A Delsarte–Yudin test of the tensor product of simplices with 5 and 5 vertices with all antipodes as a ground state of 1/r³ on S¹⁵

N = 50 classical particles lie on the unit sphere in ℝ¹⁶, and r is the chord between two. The energy E sums 1/r³ over all 1225 pairs, and E₀ is its minimum. The candidate is the tensor products of unit vectors to the vertices of regular simplices of 5 and 5 points, together with their negatives.

Bounds are rounded outwards (lower ones down, upper ones up). Unlike other decimals, differences from a bound (also as percentages) use its printed value.

Inner products multiply. Changing a factor contributes −1/4 and −1/4 respectively, in 4 and 4 ways. The negatives repeat each count with the opposite sign.

With t = x·y = 1 − r²/2, a pair has f(t) = 1/(2 − 2t)^(3/2). The zonal polynomials of S¹⁵ are P₁ = t, P₂ = (16t² − 1)/15, P₃ = (6t³ − t)/5, P₄ = (120t⁴ − 36t² + 1)/85, … Decimals are calculated from unrounded values, and then rounded.
t | partners n | f | P₂ | P₃ | P₄
−1 | 1 | 0.125 | 1 | −1 | 1
−1/4 | 8 | 0.252982 | 0 | 1/32 | −5/544
−1/16 | 16 | 0.322821 | −1/16 | 25/2048 | 83/8192
1/16 | 16 | 0.389492 | −1/16 | −25/2048 | 83/8192
1/4 | 8 | 0.544331 | 0 | −1/32 | −5/544
So E/N = ½ Σ n f = 8.9503. The candidate's structure factors S_k = 1 + Σ n P_k are S₁ = 0, S₂ = 0, S₃ = 0, S₄ = 9475/4352, so it's a 3-design. Any configuration's S_k are sums of squares, and for h = Σ c_k P_k,
2E/N = 50c₀ − h(1) + Σ n (f − h) + Σ_(k≥1) c_k S_k.
A bound needs h ≤ f and c₁, c₂, … ≥ 0.

In an ideal 3-design, the 49 partners would have Σt = −1, Σt² = 17/8, Σt³ = −1. Gauss quadrature puts them at the roots of 88t² + 40t − 3, that is at −0.5201, 0.0655, with weights 7.19, 41.81. Let h touch f nearby. The divided differences of f at −1/2, −1/2, 1/10, 1/10 are
order 0: 0.19245, 0.19245, 0.414087, 0.414087
order 1: 0.19245, 0.369394, 0.690144
order 2: 0.294907, 0.534584
order 3: 0.399461
Newton's products expand as
t + 1/2 = 1/2 + P₁
(t + 1/2)² = 5/16 + P₁ + (15/16) P₂
(t + 1/2)²(t − 1/10) = 1/32 + (19/60) P₁ + (27/32) P₂ + (5/6) P₃
So h = 0.393317 + 0.613853 P₁ + 0.613521 P₂ + 0.332884 P₃. The slack f − h = (t + 1/2)²(t − 1/10)² f⁽⁴⁾(ξ)/24 is nonnegative, like every derivative of f. Hence E₀/N ≥ (50c₀ − h(1))/2 ≈ (50 × 0.393317 − 1.9536)/2, and
8.8561 ≤ E₀/N ≤ 8.9503.

These bounds differ by 0.0942, which is 8.9% of the 1.06 saved over random positions. Of the slack, 34.5% comes from t = −1, 11.6% from t = −1/4, 18.3% from t = −1/16, 1.8% from t = 1/16 and 33.8% from t = 1/4. The candidate is not a ground state: numerical descent reaches a verified E/N ≤ 8.9007, which is below the candidate's E/N by 0.0496, or 53% of the gap. So 8.8561 ≤ E₀/N ≤ 8.9007.

Lower degrees give 8.40 (degree 1, contacts at −0.02) and 8.72 (degree 2, contacts at −1, 0.023).